The 4dσ level of He⁺ beside an antiproton at R = 30 bohr

An electron in ℝ³ has H = −½Δ − 2/r_A + 1/r_B in atomic units, with A and B fixed 30 apart. In ξ = (r_A+r_B)/30 and η = (r_B−r_A)/30, 4dσ has axial angular momentum m = 0, one node in ξ and 2 nodes in η. We enclose the 4dσ eigenvalue E.

Bounds are rounded outwards (lower ones down, upper ones up). Gaps and percentages come from the printed numbers, unless stated otherwise.

At R = 0 the level is the 4d state of charge 1, at −1/32. At large R, 4dσ becomes A's n = 4 parabolic state with n₁ = 1, n₂ = 2, at −1/8. The multipole series −1/8 + 1/R + 3/R² − 18/R³ estimates −0.08900, without proof.

With E = −(1/450)p², 2r_Ar_B(H−E) splits into
X = −∂(ξ²−1)∂ + p²(ξ²−1) − 30ξ on ξ > 1 and Y = −∂(1−η²)∂ + p²(1−η²) − 90η on |η| < 1.
Let α be X's second eigenvalue, and β Y's third. Both grow with p, and they cancel at the p of 4dσ. So any p and λ with α ≥ λ ≥ −β prove E ≥ −(1/450)p², and the reverse inequalities prove the reverse.

For a lower bound take p = 7 and λ = 10, and put ν = 30/2p = 15/7 and x = 14(ξ−1). Expand in Laguerre functions, f = e^(−x/2) Σ cₖLₖ(x). X is the diagonal 28(k+1/2) − ν(ν−1) − 30, plus D†D with D = x d/dx + x/2 − 8/7. D†D is a sum of squares that link neighbouring k. Dropping the squares that reach k ≥ 3 can only lower X − 10. It leaves a diagonal tail ≥ 55.5 and this form, exact in the proof and rounded here:
−28.45c₀² − 0.4490c₁² + 27.55c₂² + (1.143c₀ + c₁)² + (0.1429c₁ + 2c₂)².
Gaussian elimination, here and below on the exact form, gives the pivots −27.1 (c₀), 0.620 (c₁), 31.4 (c₂). Each negative one counts an eigenvalue under λ, and with one negative pivot, α ≥ 10.

On series Σ (2l+1)uₗPₗ(η) of Legendre polynomials, Y + 10 has the form Σ [(2l+1)(l²+l−80)uₗ² + 90(l+1)(uₗ−uₗ₊₁)² + 49(l+1)(l+2)(uₗ−uₗ₊₂)²/(2l+3)]. Dropping the squares that reach l ≥ 10 leaves a tail ≥ 30 and this symmetric 10×10 band matrix:
l | diagonal | to l+1 | to l+2 | pivot
0 | 42.67 | −90 | −32.67 | 42.7
1 | 94.8 | −180 | −58.8 | −95.0
2 | 196.7 | −270 | −84 | 824
3 | 321.7 | −360 | −108.9 | 342
4 | 487.6 | −450 | −133.6 | 74.5
5 | 707.2 | −540 | −158.3 | −3667
6 | 992.6 | −630 | −182.9 | 1417
7 | 1356 | −720 | −207.5 | 1139
8 | 1577 | −810 | – | 1002
9 | 1208 | – | – | 260
With 2 negative pivots, β ≥ −10 and E ≥ −(1/450)(7)² ≥ −0.109.

For an upper bound keep every square, but set the coefficients with k ≥ 3 or l ≥ 10 to zero, which can only raise α and β. At p = 6.2, λ = 5.5 and ν = 75/31, X − 5.5 gives
−26.53c₀² − 1.734c₁² + 23.07c₂² + (1.419c₀ + c₁)² + (0.4194c₁ + 2c₂)² + (−0.5806c₂)²,
with pivots −24.5 (c₀), −0.476 (c₁), 28.9 (c₂), so α < 5.5. Y + 5.5 gives Σ [(2l+1)(l²+l−84.5)uₗ² + 90(l+1)(uₗ−uₗ₊₁)² + 38.44(l+1)(l+2)(uₗ−uₗ₊₂)²/(2l+3)]:
l | diagonal | to l+1 | to l+2 | pivot
0 | 31.13 | −90 | −25.63 | 31.1
1 | 68.63 | −180 | −46.13 | −192
2 | 149.0 | −270 | −65.90 | 465
3 | 254.1 | −360 | −85.42 | 171
4 | 400.2 | −450 | −104.8 | −495
5 | 600.1 | −540 | −124.2 | 1396
6 | 865.8 | −630 | −143.5 | 771
7 | 1209 | −720 | −162.8 | 624
8 | 1643 | −810 | – | 474
9 | 2179 | – | – | −101
With 3 negative pivots, β < −5.5 and E < −0.085.

Keeping N Laguerre and L Legendre terms, and tuning p, gives these bounds on E. The spreads are the distances between the two bounds on α, and on β, at the true p.
N | L | α spread | β spread | lower | upper | gap/(−E) | time
0 | 0 | – | – | −0.800 | none | – | 6 ms
3 | 4 | 0.0003 | 128 | −0.480 | −0.005 | 529% | 10 ms
3 | 6 | 0.0003 | 72 | −0.248 | −0.043 | 228% | 8 ms
3 | 8 | 0.0003 | 22 | −0.146 | −0.072 | 82% | 10 ms
3 | 10 | 0.0003 | 6 | −0.101 | −0.086 | 17% | 7 ms
3 | 12 | 0.0003 | 0.5 | −0.0906 | −0.0895 | 1.2% | 9 ms
3 | 14 | 0.0003 | 0.01 | −0.089746 | −0.089719 | 0.030% | 9 ms
3 | 16 | 0.0003 | 0.0001 | −0.08972378 | −0.08972291 | 0.00097% | 7 ms
4 | 18 | 2×10⁻⁶ | 8×10⁻⁷ | −0.0897230374 | −0.0897230318 | 6.2×10⁻⁶% | 10 ms
The first row, with no squares, solves 6p + 15/p − 225/p² = 114. With long cuts but one whole group of squares omitted, the bound is −0.241 without 90(1−η) (169% too low), −0.197 without p²(1−η²) (120% too low) and −0.0923 without D†D (2.9% too low). The estimate −0.08900 was 0.81% too high.

Uncertified, the eigenfunctions of X and Y for 4dσ have ⟨ξ⟩ = 1.235, ⟨ξ²⟩ = 1.559, ⟨η⟩ = 0.696 and ⟨η²⟩ = 0.527. So ⟨1/r_A⟩ = (1/15)(1.235 + 0.696)/(1.559 − 0.527) = 0.125, ⟨1/r_B⟩ = (1/15)(1.235 − 0.696)/(1.559 − 0.527) = 0.0348. Their unrounded values give ⟨−½Δ⟩ = 0.125 and, by the virial theorem, dE/dR = −0.0012.

Changing the number of η nodes from 2, cuts that reach a gap of 0.01% before rounding give:
level | ξ, η nodes | p | N | L | E
2sσ | 1, 0 | 15 | 3 | 15 | [−0.46833, −0.46827]
3pσ | 1, 1 | 9.2 | 3 | 15 | [−0.18929, −0.18927]
4dσ | 1, 2 | 6.4 | 3 | 15 | [−0.089727, −0.089722]
5fσ | 1, 3 | 4.4 | 4 | 15 | [−0.042216, −0.042213]
6gσ | 1, 4 | 2.8 | 5 | 16 | [−0.017848, −0.017846]